A one-dimensional mixture of two Bose gases and three Fermi gases with contact repulsion

Spinless particles fill an infinite line, with ħ = 1, total density 1 and pair potentials λc δ(x − x′). We bound the ground-state energy per particle, E, at λ = 0.02, 0.2, 0.5 and 10.

Species | Density | Mass | c with A | c with B | c with C | c with D | c with E
A (boson) | 0.1 | 1 | 4 | 2 | 0 | 2 | 5
B (boson) | 0.1 | 1 | 2 | 4 | 6 | 0 | 0
C (fermion) | 0.1 | 2 | 0 | 6 | – | 3 | 2
D (fermion) | 0.3 | 1 | 2 | 0 | 3 | – | 1
E (fermion) | 0.4 | 2 | 5 | 0 | 2 | 1 | –

Bounds on E and e(γ) are rounded outwards (lower ones down, upper ones up). Gaps come from the printed numbers.

A Lieb–Liniger gas of density n, inverse mass μ and coupling g has the energy density μn³e(γ)/2, with γ = g/(μn). Here e rises from γ at weak coupling to π²/3, and is enclosed from its integral equation, at the unrounded γ. The lowest state of any symmetry is bosonic, so this is a lower bound for any set of species that share μ and g. Split H into such pieces, where the μ's of those that hold a species add to at most its 1/mass, and the g's of those that hold a pair to at most its λc. The pieces' energies add to a lower bound. Like fermions never meet, so their coupling counts as ∞.

λ | Piece | n | μ | g | γ | e(γ) ≥ | Energy
0.02 | ADE | 0.8 | 0.0082 | 0.02 | 3.05 | 1.3647 | 0.00286
0.02 | AB | 0.2 | 0.91 | 0.04 | 0.220 | 0.17916 | 0.00065
0.02 | AE | 0.5 | 0.0038 | 0.02 | 10.5 | 2.3466 | 0.00056
0.02 | BC | 0.2 | 0.086 | 0.04 | 2.33 | 1.1580 | 0.00040
0.02 | CD | 0.4 | 0.018 | 0.06 | 8.33 | 2.1773 | 0.00125
0.02 | CE | 0.5 | 0.0071 | 0.04 | 11.3 | 2.3930 | 0.00106
0.02 | C | 0.1 | 0.3889 | ∞ | ∞ | 3.2898 | 0.00064
0.02 | D | 0.3 | 0.9738 | ∞ | ∞ | 3.2898 | 0.04325
0.02 | E | 0.4 | 0.4809 | ∞ | ∞ | 3.2898 | 0.05063
So E ≥ 0.1013. Unused coupling: AD 0.02, AE 0.06, BC 0.08.
0.2 | ADE | 0.8 | 0.082 | 0.2 | 3.05 | 1.364 | 0.0286
0.2 | AB | 0.2 | 0.72 | 0.17 | 1.18 | 0.7244 | 0.0021
0.2 | AE | 0.5 | 0.082 | 0.43 | 10.5 | 2.344 | 0.0120
0.2 | BC | 0.2 | 0.28 | 0.63 | 11.3 | 2.391 | 0.0027
0.2 | CD | 0.4 | 0.15 | 0.6 | 10.0 | 2.310 | 0.0111
0.2 | CE | 0.5 | 0.0664 | 0.4 | 12.0 | 2.437 | 0.0101
0.2 | C | 0.1 | 0.0036 | ∞ | ∞ | 3.289 | 6×10⁻⁶
0.2 | D | 0.3 | 0.768 | ∞ | ∞ | 3.289 | 0.0341
0.2 | E | 0.4 | 0.2696 | ∞ | ∞ | 3.289 | 0.0284
So E ≥ 0.129. Unused coupling: AB 0.23, AD 0.2, AE 0.37, BC 0.57.
0.5 | ADE | 0.8 | 0.2 | 0.5 | 3.13 | 1.384 | 0.0709
0.5 | AB | 0.2 | 0.43 | 0.15 | 1.74 | 0.9578 | 0.0016
0.5 | AD | 0.4 | 0.16 | 0.5 | 7.81 | 2.128 | 0.0109
0.5 | AE | 0.5 | 0.15 | 0.849 | 11.3 | 2.396 | 0.0225
0.5 | BC | 0.2 | 0.022 | 0.26 | 59.1 | 3.078 | 0.0003
0.5 | CD | 0.4 | 0.33 | 1.5 | 11.4 | 2.398 | 0.0253
0.5 | CE | 0.5 | 0.145 | 1 | 13.8 | 2.522 | 0.0229
0.5 | A | 0.1 | 0.06 | 0.001 | 0.167 | 0.1395 | 4×10⁻⁶
0.5 | B | 0.1 | 0.548 | 1.59 | 29.0 | 2.881 | 0.0008
0.5 | C | 0.1 | 0.003 | ∞ | ∞ | 3.289 | 5×10⁻⁶
0.5 | D | 0.3 | 0.31 | ∞ | ∞ | 3.289 | 0.0138
0.5 | E | 0.4 | 0.005 | ∞ | ∞ | 3.289 | 0.0005
So E ≥ 0.169. Unused coupling: AB 0.85, AE 1.151, BC 2.74.
10 | ADE | 0.8 | 0.5 | 10 | 25.0 | 2.823 | 0.3613
10 | AB | 0.2 | 0.37 | 20 | 270 | 3.241 | 0.0048
10 | AD | 0.4 | 0.126 | 10 | 198 | 3.224 | 0.0130
10 | BC | 0.2 | 0.13 | 10 | 385 | 3.255 | 0.0017
10 | CD | 0.4 | 0.37 | 30 | 203 | 3.225 | 0.0382
10 | B | 0.1 | 0.5 | 10 | 200 | 3.225 | 0.0008
10 | D | 0.3 | 0.004 | ∞ | ∞ | 3.289 | 0.0002
So E ≥ 0.420. Unused coupling: AE 40, BC 50, CE 20.

From above, a group of species shares one Lieb–Liniger wavefunction, with μ averaged over its particles and g over its pairs. Groups that overlap are independent, and add the mean field λc n n′ for each two of their species. Separate domains divide the line; n is then the density inside one, and its energy is weighted by its share.

λ | Group | Domain (share) | n | μ | g | γ | e(γ) ≤ | Energy
0.02 | A | 1 (1) | 0.1 | 1 | 0.08 | 0.800 | 0.5372 | 0.00027
0.02 | B | 1 (1) | 0.1 | 1 | 0.08 | 0.800 | 0.5372 | 0.00027
0.02 | C | 1 (1) | 0.1 | 0.5 | ∞ | ∞ | 3.290 | 0.00082
0.02 | D | 1 (1) | 0.3 | 1 | ∞ | ∞ | 3.290 | 0.04442
0.02 | E | 1 (1) | 0.4 | 0.5 | ∞ | ∞ | 3.290 | 0.05264
Mean field adds 0.01260, so E ≤ 0.1111.
0.2 | A | 1 (0.18) | 5/9 | 1 | 0.8 | 1.44 | 0.8377 | 0.0129
0.2 | C | 1 (0.18) | 5/9 | 0.5 | ∞ | ∞ | 3.290 | 0.0254
0.2 | B | 2 (0.82) | 5/41 | 1 | 0.8 | 6.56 | 1.991 | 0.0015
0.2 | D | 2 (0.82) | 15/41 | 1 | ∞ | ∞ | 3.290 | 0.0661
0.2 | E | 2 (0.82) | 20/41 | 0.5 | ∞ | ∞ | 3.290 | 0.0783
Mean field adds 0.0293, so E ≤ 0.214.
0.5 | A | 1 (0.18) | 5/9 | 1 | 2 | 3.60 | 1.4983 | 0.0231
0.5 | C | 1 (0.18) | 5/9 | 0.5 | ∞ | ∞ | 3.2899 | 0.0254
0.5 | B | 2 (0.82) | 5/41 | 1 | 2 | 16.4 | 2.6223 | 0.0019
0.5 | D | 2 (0.82) | 15/41 | 1 | ∞ | ∞ | 3.2899 | 0.0661
0.5 | E | 2 (0.82) | 20/41 | 0.5 | ∞ | ∞ | 3.2899 | 0.0783
Mean field adds 0.0732, so E ≤ 0.268.
10 | A | 1 (0.15) | 2/3 | 1 | 40 | 60.0 | 3.082 | 0.0685
10 | C | 1 (0.15) | 2/3 | 0.5 | ∞ | ∞ | 3.290 | 0.0366
10 | B | 2 (0.44) | 5/22 | 1 | 40 | 176 | 3.217 | 0.0083
10 | E | 2 (0.44) | 10/11 | 0.5 | ∞ | ∞ | 3.290 | 0.2719
10 | D | 3 (0.41) | 30/41 | 1 | ∞ | ∞ | 3.290 | 0.2642
So E ≤ 0.650.

Method | λ = 0.02 | λ = 0.2 | λ = 0.5 | λ = 10
E ≥, pieces of one species (0.1 s per λ) | 0.0984 | 0.100 | 0.100 | 0.101
E ≥, pieces of up to two species (0.1 s) | 0.1007 | 0.123 | 0.154 | 0.311
E ≥, pieces of up to three species (0.1 s) | 0.1013 | 0.129 | 0.169 | 0.420
E ≥, pieces of up to four species (0.1 s) | 0.1013 | 0.129 | 0.169 | 0.420
E ≥, pieces of up to five species (0.1 s) | 0.1013 | 0.129 | 0.169 | 0.420
E ≤, all independent | 0.1111 | 0.227 | 0.416 | 6.402
E ≤, one group | 1.2338 | 1.234 | 1.234 | 1.234
E ≤, all apart | 0.6420 | 0.809 | 0.921 | 1.165
E ≤, best grouping | 0.1111 | 0.214 | 0.268 | 0.650
best gap/upper bound | 8.8% | 40% | 37% | 35%